Lower bounds from spin-reflection positivity for a C₁₁H₁₁ radical with one hexagon in the Hubbard model

The molecule is C₁₁H₁₁, with the SMILES [CH2]C1=CC(=C)C(=C)C(=C)C1=C. Its 11 carbons, numbered in that order, have one π orbital each, and the 11 bonds are 1–2–3–4–5, 6–7, 8–9, 10–11, 2–10, 4–6, 6–8 and 8–10. The Hamiltonian is H = −t Σ hᵢⱼ + U Σ nᵢ↑nᵢ↓, where hᵢⱼ = Σσ (c†ᵢσ cⱼσ + h.c.) hops along a bond. Here t = 1 and U = 4, so energies are in units of t.

E(M) is the lowest energy of this finite lattice model with 11 π electrons and Sᶻ = M, that is, with total spin at least M. We certify these energies and the spin gap.

Bounds are rounded outwards (lower ones down, upper ones up), unless marked ≈. Differences and percentages come from the printed numbers.

Atoms 1, 3, 5, 6, 9 and 10 form one sublattice, against five in the other, and we start from half the difference, M = 1/2. Exchange particles and holes for the down spins, with a sign on one sublattice. A state becomes a 462×462 matrix W, indexed by the occupations a of six up electrons and b of six down holes. H acts as L(W) = TW + WT + D∘W, where T is the spinless hopping, ∘ multiplies entries, and D(a, b) = 24 − 4a·b. The cross term is minus a Gram matrix.

Replacing a Hermitian W by |W| can't raise that term and changes no other, so some lowest state has W₀ ⪰ 0 (Lieb). If W ≻ 0 and L(W) ⪰ eW, then E(1/2) tr(W₀W) = tr(W₀L(W)) ≥ e tr(W₀W). This matrix form of Barta's bound needs only 462×462 factorizations for 213,444 amplitudes. The Hückel levels are ±2.365, ±1.618, ±1.469, ±0.618, ±0.498 and 0. W = 1 has L(W) = 2T, so the lowest six give e ≈ 2×(−6.568) = −13.136. The best determinant found gives −5.03511 and a converged Lanczos vector −6.06041. Errors below are measured from the latter, as shares of the correlation energy between the two, 1.02530.

The matrix exp(−βT) is a projected spin-density-wave state, and multiplying its entries by exp(−gD), a Gutzwiller factor, keeps it positive. With tr W² = 1 and δ = 10⁻⁷ added to the diagonal, the largest e and the Rayleigh quotient bracket E(1/2) (a dash is below −100):

β | g = 0 | g = 0.05 | g = 0.1 | g = 0.2 | g = 0.3
0.3 | [−7.9, −4.6] | [−8.6, −4.1] | [−9.2, −3.7] | [−10.2, −2.7] | [−11.1, −1.9]
0.5 | [−20, −5.27] | [−7.2, −5.23] | [−7.7, −4.9] | [−8.9, −3.9] | [−10.0, −2.9]
0.7 | [−59, −5.13] | [−15.8, −5.50] | [−6.85, −5.51] | [−8.0, −4.8] | [−9.3, −3.7]
1.5 | [–, −3.7] | [−48, −4.8] | [−19, −5.55] | [−8.1, −5.76] | [−8.2, −4.9]
3 | [–, −2.8] | [−69, −4.1] | [−30, −5.0] | [−14.6, −5.70] | [−11.6, −5.18]
10 | [–, −2.4] | [–, −3.8] | [−83, −4.8] | [−75, −5.57] | [−86, −5.14]

The best lower bound here, at β = 0.7 and g = 0.1, errs by 77%, and the best upper bound, at β = 1.5 and g = 0.2, by 29%. Lanczos vectors grown from W = 1 needn't be positive, so δ is tuned for their lower bounds.

steps | least eigenvalue of W | δ | E(1/2) ≥ | error | E(1/2) ≤ | error
4 | −0.02 | 0.1 | −8.70 | 257% | −5.168 | 87%
8 | −0.004 | 0.03 | −7.45 | 136% | −5.870 | 19%
12 | −0.002 | 0.03 | −8.75 | 262% | −6.006 | 5.3%
16 | −0.001 | 0.03 | −9.11 | 297% | −6.046 | 1.4%
24 | 2×10⁻⁵ | 0.001 | −6.71 | 63% | −6.06016 | 0.024%
32 | 7×10⁻⁵ | 10⁻⁴ | −6.148 | 8.5% | −6.06040 | 0.00098%

After 102 Lanczos steps, W's eigenvalues begin 0.682, 0.336, 0.266, 0.226 and 0.218. With δ = 10⁻⁹ it proves −6.06042 ≤ E(1/2) ≤ −6.06041, in 3.7 s. Other sectors go the same way.

M | size of W | free electrons | E(M) ≥ | E(M) ≤ | E(M) − E(M − 1)
1/2 | 462 | −13.136 | −6.0605 | −6.0604 | –
3/2 | 330 | −12.140 | −5.6593 | −5.6592 | [0.4011, 0.4013]
5/2 | 165 | −10.904 | −5.1392 | −5.1391 | [0.5200, 0.5202]
7/2 | 55 | −7.966 | −3.8388 | −3.8387 | [1.3003, 1.3005]
9/2 | 11 | −4.730 | −2.1427 | −2.1426 | [1.6960, 1.6962]
11/2 | 1 | 0.000 | 0.0000 | 0.0000 | [2.1426, 2.1427]

So the ground state is a doublet, and the lowest state of higher spin is 0.4011 to 0.4013 above it, against 0.996 for free electrons.